A lower bound worked in full for H₂Se⁺ with Se–H1 at 2.5 Å, (3e, 3o)

The model geometry is C2v, with these bond lengths in Å: each Se–H 1.49. Angle: H1–Se–H2 92°. From there Se–H1 is set to 2.5 Å, the pieces moving rigidly. H is the Coulomb Hamiltonian of 3 electrons in the 3 natural orbitals of a ²A″ CASSCF/def2-SVP solution, with 16 inner orbitals (12 a′, 4 a″) kept full.

Orbitals (Cs labels; main atomic weights):
1 (a′): σ(Se–H1); Se 4p 61%, H1 1s 39%
2 (a″): Se 4pπ
3 (a′): σ*(Se–H1); H1 1s 60%, Se 4p 38%

With E_pq = Σ_σ a†_pσ a_qσ, and leaving out the constant energy of the nuclei and inner orbitals, H = Σ h_pq E_pq + ½ Σ (pq|rs)(E_pq E_rs − δ_qr E_ps). The integrals below, rounded to whole millihartrees (mEh), define this finite model, whose lower bounds say nothing about the continuum. Those not related to them by permutation symmetry are zero.
h₁₁ = −1328, h₂₂ = −1339, h₃₃ = −1173, h₁₃ = 104
(11|11) = 378, (22|22) = 451, (33|33) = 420, (11|22) = 314, (11|33) = 386, (22|33) = 295
(12|12) = 15, (13|13) = 157, (23|23) = 13
(11|13) = 22, (12|23) = −13, (13|22) = −99, (13|33) = 67

Enclose its lowest doublet energy E by a trial state and a certificate short enough to check.

Energy bounds are rounded outwards (lower ones down, upper ones up), and floors on eigenvalues and the certificate's constant are rounded down. Gaps come from the printed energies.

The determinant Φ with occupations |210⟩ has E₀ = 2h₁₁ + h₂₂ + (11|11) + 2(11|22) − (12|12) = −3004. These orthogonal functions have its spin:
E₃₁²Φ/2, with coupling to Φ (13|13) = 157, lies −2h₁₁ + 2h₃₃ − (11|11) + (33|33) − 2(11|22) + 2(22|33) + (12|12) − (23|23) = 316 above it
E₂₁E₃₂Φ, with squared norm 2 and coupling to Φ −h₁₃ − (11|13) + 2(12|23) − (13|22) = −53
On Φ and these, H − E₀ has the lower triangle [0; 157, 316; −53, −59, 178]. The coefficients 1, −0.4, 0.1 give E ≤ −3004 − 79.14/1.18 ≤ −3071.06. Full CI, which is numerically exact, gives E ≤ −3073.788, so the correlation energy E₀ − E is 69.788 mEh.

On 3 electrons, H is a sum over pairs of K = (h + h′)/2 + v, where h and h′ act on the pair's two electrons and v is their repulsion. A doublet has on average 1.5 singlet and 1.5 triplet pairs. Each costs at least K's lowest eigenvalue for its spin (the D condition). The normalized pair 11 has 2×(−1328)/2 + 378 = −950.0, and 12 has (−1328 − 1339)/2 + 314 ± 15. Here are K's blocks, as rounded lower triangles, each with a floor on its eigenvalues that was proved by exact elimination.
Singlet 11, 13, 22, 33: [−950.0; 104.7, −707.5; 15.0, −18.4, −888.0; 157.0, 168.3, 13.0, −753.0] ≥ −1037.8
Singlet 12, 23: [−1004.5; −60.0, −948.0] ≥ −1042.6
Triplet 12, 23: [−1034.5; 34.0, −974.0] ≥ −1049.8
Triplet 13: −1021.5
So E ≥ −1.5×1042.6 − 1.5×1049.8 = −3138.6, a gap of 93% of the correlation energy.

Holes give the Q condition. The full shell has the Fock elements F₁₁ = −1328 + 378 + 2×314 − 15 + 2×386 − 157 = 278, F₂₂ = −1339 + 451 + 2×314 − 15 + 2×295 − 13 = 302, F₃₃ = −1173 + 420 + 2×386 − 157 + 2×295 − 13 = 439 and F₁₃ = 8, and the energy tr(h + F) = −2821. Its 3 holes have −F for h and the same repulsion, and form 1.5 singlet and 1.5 triplet pairs.
Singlet 11, 13, 22, 33: [100.0; 25.5, 184.5; 15.0, −18.4, 149.0; 157.0, 89.1, 13.0, −19.0] ≥ −138.8
Singlet 12, 23: [39.0; −116.0, −62.5] ≥ −138.4
Triplet 12, 23: [9.0; 90.0, −88.5] ≥ −142.2
Triplet 13: −129.5
So E ≥ −2821 − 1.5×138.8 − 1.5×142.2 = −3242.5, a gap of 242%.

Subtracting squares first does better. Let γ_pq = ⟨E_pq⟩ and Γ_pq,rs = Σ_στ ⟨a†_pσ a†_qτ a_sτ a_rσ⟩ = Γ_qp,sr = Γ_rs,pq in a real state, so that ⟨H⟩ = Σ h_pq γ_pq + ½ Σ (pr|qs) Γ_pq,rs. ‖B‖² is ⟨B†B⟩ summed over any spin components, P†_pq = a†_p↑a†_q↓ + a†_q↑a†_p↓ (one term if p = q), and σ_pq = a†_p σ a_q with Pauli's matrices.
s₁ = ‖P†₁₁ + 0.94P†₁₃ + 0.44P†₃₃‖² = 2.9608 − 1.8836γ₁₁ − 1.0772γ₃₃ − 2.7072γ₁₃ + 0.5Γ₁₁,₁₁ + 0.8836Γ₁₃,₁₃ + 0.8836Γ₁₃,₃₁ + 0.0968Γ₃₃,₃₃ + 1.88Γ₁₁,₁₃ + 0.44Γ₁₁,₃₃ + 0.8272Γ₁₃,₃₃
s₂ = ‖σ₁₃ − 0.4σ₃₁ + 0.17σ₂₂‖² = 0.48γ₁₁ + 0.0867γ₂₂ + 3γ₃₃ − 2.32Γ₁₃,₁₃ − 1.16Γ₁₃,₃₁ − 0.0867Γ₂₂,₂₂ + 2.4Γ₁₁,₃₃ − 0.408Γ₁₂,₂₃ − 0.204Γ₁₂,₃₂
s₃ = ‖P†₂₂ + 0.11P†₁₁‖² = 1.0121 − 0.0121γ₁₁ − γ₂₂ + 0.00605Γ₁₁,₁₁ + 0.5Γ₂₂,₂₂ + 0.11Γ₁₁,₂₂
s₄ = ‖P†₁₂ − 0.49P†₂₃‖² = 2.4802 − γ₁₁ − 1.2401γ₂₂ − 0.2401γ₃₃ + 0.98γ₁₃ + Γ₁₂,₁₂ + Γ₁₂,₂₁ + 0.2401Γ₂₃,₂₃ + 0.2401Γ₂₃,₃₂ − 0.98Γ₁₂,₂₃ − 0.98Γ₁₂,₃₂
s₅ = ‖P†₁₃ − 0.79P†₁₁ − 0.34P†₃₃‖² = 2.7397 − 1.6241γ₁₁ − 1.1156γ₃₃ + 2.26γ₁₃ + 0.31205Γ₁₁,₁₁ + Γ₁₃,₁₃ + Γ₁₃,₃₁ + 0.0578Γ₃₃,₃₃ − 1.58Γ₁₁,₁₃ + 0.2686Γ₁₁,₃₃ − 0.68Γ₁₃,₃₃

In ⟨H⟩ − 60.4s₁ − 25s₂ − 72.1s₃ − 8.4s₄ − 4s₅, these coefficients change:
constant: −2.9608×60.4 − 1.0121×72.1 − 2.4802×8.4 − 2.7397×4 ≥ −283.6
γ₁₁: −1328 + 1.8836×60.4 − 0.48×25 + 0.0121×72.1 + 8.4 + 1.6241×4 ≈ −1210.46
γ₂₂: −1339 − 0.0867×25 + 72.1 + 1.2401×8.4 ≈ −1258.65
γ₃₃: −1173 + 1.0772×60.4 − 3×25 + 0.2401×8.4 + 1.1156×4 ≈ −1176.46
γ₁₃: 208 + 2.7072×60.4 − 0.98×8.4 − 2.26×4 ≈ 354.24
Γ₁₁,₁₁: 189 − 0.5×60.4 − 0.00605×72.1 − 0.31205×4 ≈ 157.12
Γ₁₂,₁₂: 314 − 8.4 = 305.6
Γ₁₂,₂₁: 15 − 8.4 = 6.6
Γ₁₃,₁₃: 386 − 0.8836×60.4 + 2.32×25 − 4 ≈ 386.63
Γ₁₃,₃₁: 157 − 0.8836×60.4 + 1.16×25 − 4 ≈ 128.63
Γ₂₂,₂₂: 225.5 + 0.0867×25 − 0.5×72.1 ≈ 191.62
Γ₂₃,₂₃: 295 − 0.2401×8.4 ≈ 292.98
Γ₂₃,₃₂: 13 − 0.2401×8.4 ≈ 10.98
Γ₃₃,₃₃: 210 − 0.0968×60.4 − 0.0578×4 ≈ 203.92
Γ₁₁,₁₃: 44 − 1.88×60.4 + 1.58×4 ≈ −63.23
Γ₁₁,₂₂: 15 − 0.11×72.1 ≈ 7.07
Γ₁₁,₃₃: 157 − 0.44×60.4 − 2.4×25 − 0.2686×4 ≈ 69.35
Γ₁₂,₂₃: −26 + 0.408×25 + 0.98×8.4 ≈ −7.57
Γ₁₂,₃₂: −198 + 0.204×25 + 0.98×8.4 ≈ −184.67
Γ₁₃,₃₃: 134 − 0.8272×60.4 + 0.68×4 ≈ 86.76
Sharing each, unrounded, among its equal moments gives new integrals, and a new K.
Singlet 11, 13, 22, 33: [−896.23; 80.53, −678.20; 7.07, −18.38, −875.42; 69.35, 186.59, 13.00, −768.61] ≥ −926.72
Singlet 12, 23: [−922.36; −7.56, −913.59] ≥ −926.72
Triplet 12, 23: [−935.56; −0.01, −935.55] ≥ −935.57
Triplet 13: at least −935.46
So E ≥ −283.6 − 1.5×926.72 − 1.5×935.57 ≥ −3077.04, a gap of 4.7%, and with the short trial state −3077.04 ≤ E ≤ −3071.06.

What each square buys, with the weights optimized afresh each time:
square | E ≥ with those up to it | E ≥ with all but it
s₁ | −3091.4 | −3133.6
s₂ | −3086.5 | −3084.2
s₃ | −3080.3 | −3086.5
s₄ | −3077.5 | −3080.3
s₅ | −3077.1 | −3077.5

A semidefinite program over all squares of aa, a†a† and a†a (DQG) certifies −3076.73 (a gap of 4.2%, in 0.04 s). Adding T1 and T2′, the sums of two squares of cubic operators whose three-electron terms cancel, gives −3073.789 (exact but for rounding).